Frustrating spins 1/2 on a polyhedron of 10 triangles and 1 octagon

All 10 sites have spin s = 1/2. H = Σ J Sᵢ·Sⱼ over 19 bonds:
J = 2 on 1–2, 1–10, 4–5, 5–6
J = 1 on 1–9, 2–3, 3–4, 3–7, 3–9, 5–7, 6–8, 7–8, 8–9, 8–10
J = x on 2–9, 4–7, 6–7, 7–9, 9–10
As x rises from 0, bound the first point x* at which the ground state's total spin changes.

Bounds are rounded outwards (lower ones down, upper ones up), and the intercepts and slopes of the states' lines are rounded up. Percentages come from the printed bounds.

Write H = A + xB. For x ≤ 0, Lieb–Mattis applies to the sublattices {1,3,5,8} and {2,4,6,7,9,10}, of spins 4×1/2 = 2 and 6×1/2 = 3, so S = 1. Let E be the lowest energy with S = 1, and F that of the other 5 sectors. Certified diagonalization (<0.1 s) gives, at x = 0:
S | multiplets | energy ≥ | slope ⟨B⟩ ≤
0 | 42 | −6.377 | 0.739
1 | 90 | −7.068 | 1.136
2 | 75 | −5.449 | 1.137
3 | 35 | −2.910 | 1.188
4 | 9 | 0.677 | 1.246
The one sector left out has energy ≥ 4.499.

Split B into solvable pieces, with S(…) summing spins:
  0.5 S₇·S(4,6,9) ≥ −0.5×(1/2)×(3/2 + 1) = −0.625; likewise S₉·S(2,7,10)
  0.5 S₇·S(4,6) ≥ −0.5×(1/2)×(1 + 1) = −0.5; likewise S₉·S(2,10)
Pairs in several pieces get their full J: 2×0.5 = 1 on 2–9, 7–9 (and pairs equivalent by symmetry). So B ≥ −2×0.625 − 2×0.5 = −2.25. By Weyl, F ≥ −6.377 − 2.25x while E's state at x = 0 gives E ≤ −7.067 + 1.136x, so x* ≥ 0.69/3.386 ≥ 0.203.

E and F are concave, so they lie above their chords and below their states' lines ⟨A⟩ + x⟨B⟩. The spin holds while one of E's lines is under F's chords, and has changed once one of F's lines is under E's chords. A coarse scan first finds the spin changed at x = 1, so start there.
x = 1: E ≥ −6.015 with line −6.468 + 0.454x, and F ≥ −6.654 (S = 0) with line −5.673 − 0.98x.
  −7.067 + 1.136x minus F's chord is −0.69 at 0 and 0.723 at 1, so x* ≥ 1×0.69/1.413 ≥ 0.48.
  −5.673 − 0.98x minus E's chord is 1.395 at 0 and −0.638 at 1, so x* ≤ 1×1.395/2.033 ≤ 0.69.
x = 0.6: E ≥ −6.402 with line −7.046 + 1.076x, and F ≥ −6.293 (S = 0) with line −5.842 − 0.748x.
  [0, 0.6] is safe: at worst, at 0.6, −6.400 < −6.293.
  −7.046 + 1.076x minus F's chord is −0.1074 at 0.6 and 0.684 at 1, so x* ≥ 0.6 + 0.4×0.1074/0.7914 ≥ 0.654.
  −5.842 − 0.748x minus E's chord is 0.1112 at 0.6 and −0.575 at 1, so x* ≤ 0.6 + 0.4×0.1112/0.6862 ≤ 0.665.
x = 0.67: E ≥ −6.3263 with line −7.0368 + 1.0606x, and F ≥ −6.3479 (S = 0) with line −5.7891 − 0.8338x.
  −7.0368 + 1.0606x minus F's chord is −0.10744 at 0.6 and 0.021702 at 0.67, so x* ≥ 0.6 + 0.07×0.10744/0.129142 ≥ 0.6582.
  −5.7891 − 0.8338x minus E's chord is 0.11262 at 0.6 and −0.021446 at 0.67, so x* ≤ 0.6 + 0.07×0.11262/0.134066 ≤ 0.6589.

So 0.6582 ≤ x* ≤ 0.6589. The width is 0.11% of the lower end, and Weyl's bound reached 31% of that end. To first order in x, S = 0 would cross at (−6.377 + 7.068)/(1.136 − 0.739) ≈ 1.74. Classical spins start to cant near 0.656. Further diagonalization finds a ground state with S = 0 at x = 0.661, 1, 1.5 and 2; S = 1 at x = 3, 5 and 10.